Moment hierarchy for the spin-1 Heisenberg model on the martini lattice with centred nonagons, J = (1, 1, 1, 1)

Spins 1 sit on the infinite martini lattice with centred nonagons. Its 2D cell has five sites (A, B, C1 to C3), and C1(−1,1) is C1 shifted by (−1,1) cells. Each cell's 15 bonds form four symmetry classes:
class 1, J₁ = 1: C1–C2, C1–C3, C2–C3 (making triangles)
class 2, J₂ = 1: B–C1(−1,1), B–C2(−1,0), B–C3 (making three-arm stars)
class 3, J₃ = 1: A–C1, A–C1(−1,0), A–C2(−1,0), A–C2(0,−1), A–C3, A–C3(0,−1) (spokes, making a connected net)
class 4, J₄ = 1: A–B, A–B(0,−1), A–B(1,−1) (spokes, making a connected net)
H = Σ J Sᵢ·Sⱼ counts each bond once, with ħ = 1. Bound the ground-state energy per site, e.

Bounds and proved ranges are rounded outwards (lower ends down, upper ends up). Gaps and percentages come from the printed numbers.

Let c₁, c₂, c₃, c₄ be the means of ⟨S·S⟩ over each class. Then e = 0.6 c₁ + 0.6 c₂ + 1.2 c₃ + 0.6 c₄. Adding angular momenta shows c₂ + c₃ + c₄ ≥ −3 on a triangle (A, B, C3), c₁ + 2c₃ ≥ −3 on a triangle (A, C1, C3) and 3c₁ ≥ −3 on a triangle (C1, C2, C3). Multiplying by 0.6, 0.3 and 0.1 and summing gives e ≥ −3.0000.

Any state bounds e from above. These repeat a unit along the given cell vectors, perhaps with commuting or disjoint gates on top, so that interval arithmetic can evaluate them on the infinite lattice.
optimized unit | repeated by | e ≤
20 unentangled spins | (2,0) (0,2) | −1.3408
20 spins with 60 commuting gates exp(−iθSᶻSᶻ), one a bond, in local axes | (2,0) (0,2) | −1.5645
two 10-site clusters | (2,0) (0,2) | −1.5328
two 10-site clusters joined by six 3-site gates | (2,0) (0,2) | −1.6045

The matrix ⟨P†Q⟩ over any list of operators is positive semidefinite in every state. A ground state averaged over symmetries keeps its energy, so entries can be equated under translations and 6 point operations, and many vanish or coincide by spin symmetries and time reversal. Optimizing over the remaining entries, or moments, is a semidefinite program, whose dual certificate is verified in interval arithmetic. Lists are centred on A, B and C1, with 1 included, and reach is the sum of an operator's sites' distances from the centre, in bonds. For example, with A, C1, B as sites 0 to 2, the matrix's real part, summed over components, includes
P \ Q | S₀ | S₁ | S₂ | iS₀×S₁ | iS₀×S₂
S₀ | 2 | c₃ | c₄ | −c₃ | −c₄
S₁ | c₃ | 2 | ⟨S₁·S₂⟩ | c₃ | 0
S₂ | c₄ | ⟨S₁·S₂⟩ | 2 | 0 | c₄
iS₀×S₁ | −c₃ | c₃ | 0 | 4 − c₃ − ⟨(S₀·S₁)²⟩ | 2⟨S₁·S₂⟩ − Re⟨(S₀·S₁)(S₀·S₂)⟩
iS₀×S₂ | −c₄ | 0 | c₄ | 2⟨S₁·S₂⟩ − Re⟨(S₀·S₁)(S₀·S₂)⟩ | 4 − c₄ − ⟨(S₀·S₂)²⟩

rung | operators added (how many at each centre) | moments | e ≥ | relative gap to −1.6045 | uncertified c₁, c₂, c₃, c₄ | seconds
1 | Sᵢ to reach 1 (10+7+6) | 13 | −2.7248 | 70% | −0.78, −1.11, −0.91, −0.83 | <0.1
2 | Sᵢ to reach 2 (22+25+20) | 40 | −2.7171 | 69% | −0.80, −1.07, −0.91, −0.84 | <0.1
3 | Sᵢ·Sⱼ on bonds to reach 3 (39+36+29) | 188 | −2.7171 | 69% | −0.80, −1.07, −0.91, −0.84 | <0.1
4 | Sᵢ×Sⱼ on bonds to reach 2 (18+12+10) | 238 | −1.9746 | 23% | −0.69, −0.81, −0.64, −0.52 | 0.1
5 | rank-2 SᵢSⱼ on bonds to reach 2 (18+12+10) | 238 | −1.9746 | 23% | −0.69, −0.81, −0.64, −0.52 | 0.1
6 | products of spins two steps apart to reach 2 (117+81+57) | 942 | −1.9037 | 19% | −0.74, −0.88, −0.56, −0.43 | 0.9
7 | three-spin products to reach 2 (144+60+40) | 1321 | −1.8835 | 17% | −0.71, −0.88, −0.56, −0.42 | 2
8 | Sᵢ to reach 3 (49+43+41); Sᵢ·Sⱼ on bonds to reach 4 (51+54+43); Sᵢ×Sⱼ on bonds to reach 4 (51+54+43); rank-2 SᵢSⱼ on bonds to reach 4 (51+54+43); products of spins two steps apart to reach 3 (189+189+141) | 4016 | −1.8358 | 14% | −0.69, −0.85, −0.55, −0.42 | 22
Rank 2 is the symmetric traceless part of the tensor product, and pairs two steps apart get all three products. Three-spin products live on connected triples, as Sᵢ(Sⱼ·Sₖ) and Sᵢ·(Sⱼ×Sₖ).

Starting from rung 7's −1.8835, each group of operators is either dropped or extended by one shell, and the extensions' gains were used to choose rung 8:
operators | e ≥ if dropped | next reach (how many) | moments | e ≥ if extended
Sᵢ | −1.9382 | 3 (49+43+41) | 1998 | −1.8594
Sᵢ·Sⱼ on bonds | −1.9023 | 4 (51+54+43) | 1510 | −1.8817
Sᵢ×Sⱼ on bonds | −1.9333 | 3 (39+36+29) | 1751 | −1.8563
rank-2 SᵢSⱼ on bonds | −1.8835 | 3 (39+36+29) | 1751 | −1.8835
products of spins two steps apart | −1.9238 | 3 (189+189+141) | 2330 | −1.8650
three-spin products | −1.9037 | not run | – | –
Dropping Sᵢ costs most, 0.0547 or 20% of that rung's gap. Of the extensions that were run, that of Sᵢ×Sⱼ on bonds gains most, 0.0272 or 9.7% of that rung's gap.

Rung 8 raises the −3.0000 worked out above to −1.8358, with a separate certificate that isn't printed. So −1.8358 ≤ e ≤ −1.6045, which is 0.2637 to 0.4950 below the unentangled state's −1.3408. Minimizing and maximizing a mean under rung 7 and e ≤ −1.6045 bounds it too.
symmetry-averaged mean | rung 8, uncertified | best trial state | proved range
c₁ | −0.690 | −0.546 | −0.969 to 0.124
c₂ | −0.854 | −0.730 | −1.321 to 0.245
c₃ | −0.550 | −0.494 | not run
c₄ | −0.416 | −0.410 | −1.224 to 0.602
S·S on A–C2 (2 steps) | 0.392 | not run | −0.823 to 0.992
S·S on A–C1(−1,1) (2 steps) | −0.027 | not run | −1.004 to 0.993
S·S on A–B(1,0) (3 steps) | −0.760 | not run | ≥ −1.799
S·S on A–C1(1,−1) (3 steps) | −0.151 | not run | not run
S·S on A–A(1,1) (4 steps) | 0.483 | not run | not run

At other values of the spin S, rung 7 and a state with commuting gates, its repeating unit and angles chosen afresh for each row, give these bounds, beside the rung's uncertified means, all divided by S²:
S | e/S² ≥ | e/S² ≤ | relative gap | c₁ | c₂ | c₃ | c₄ | S·S on A–C2
1/2 | −2.3925 | −1.8145 | 32% | −0.90 | −1.26 | −0.73 | −0.37 | 0.47
3/2 | −1.7029 | −1.4887 | 14% | −0.61 | −0.77 | −0.52 | −0.41 | 0.40
2 | −1.6136 | −1.4496 | 11% | −0.56 | −0.71 | −0.50 | −0.41 | 0.37
5/2 | −1.5606 | −1.4290 | 9.2% | −0.53 | −0.68 | −0.49 | −0.41 | 0.34
3 | −1.5256 | −1.4142 | 7.9% | −0.50 | −0.65 | −0.49 | −0.41 | 0.33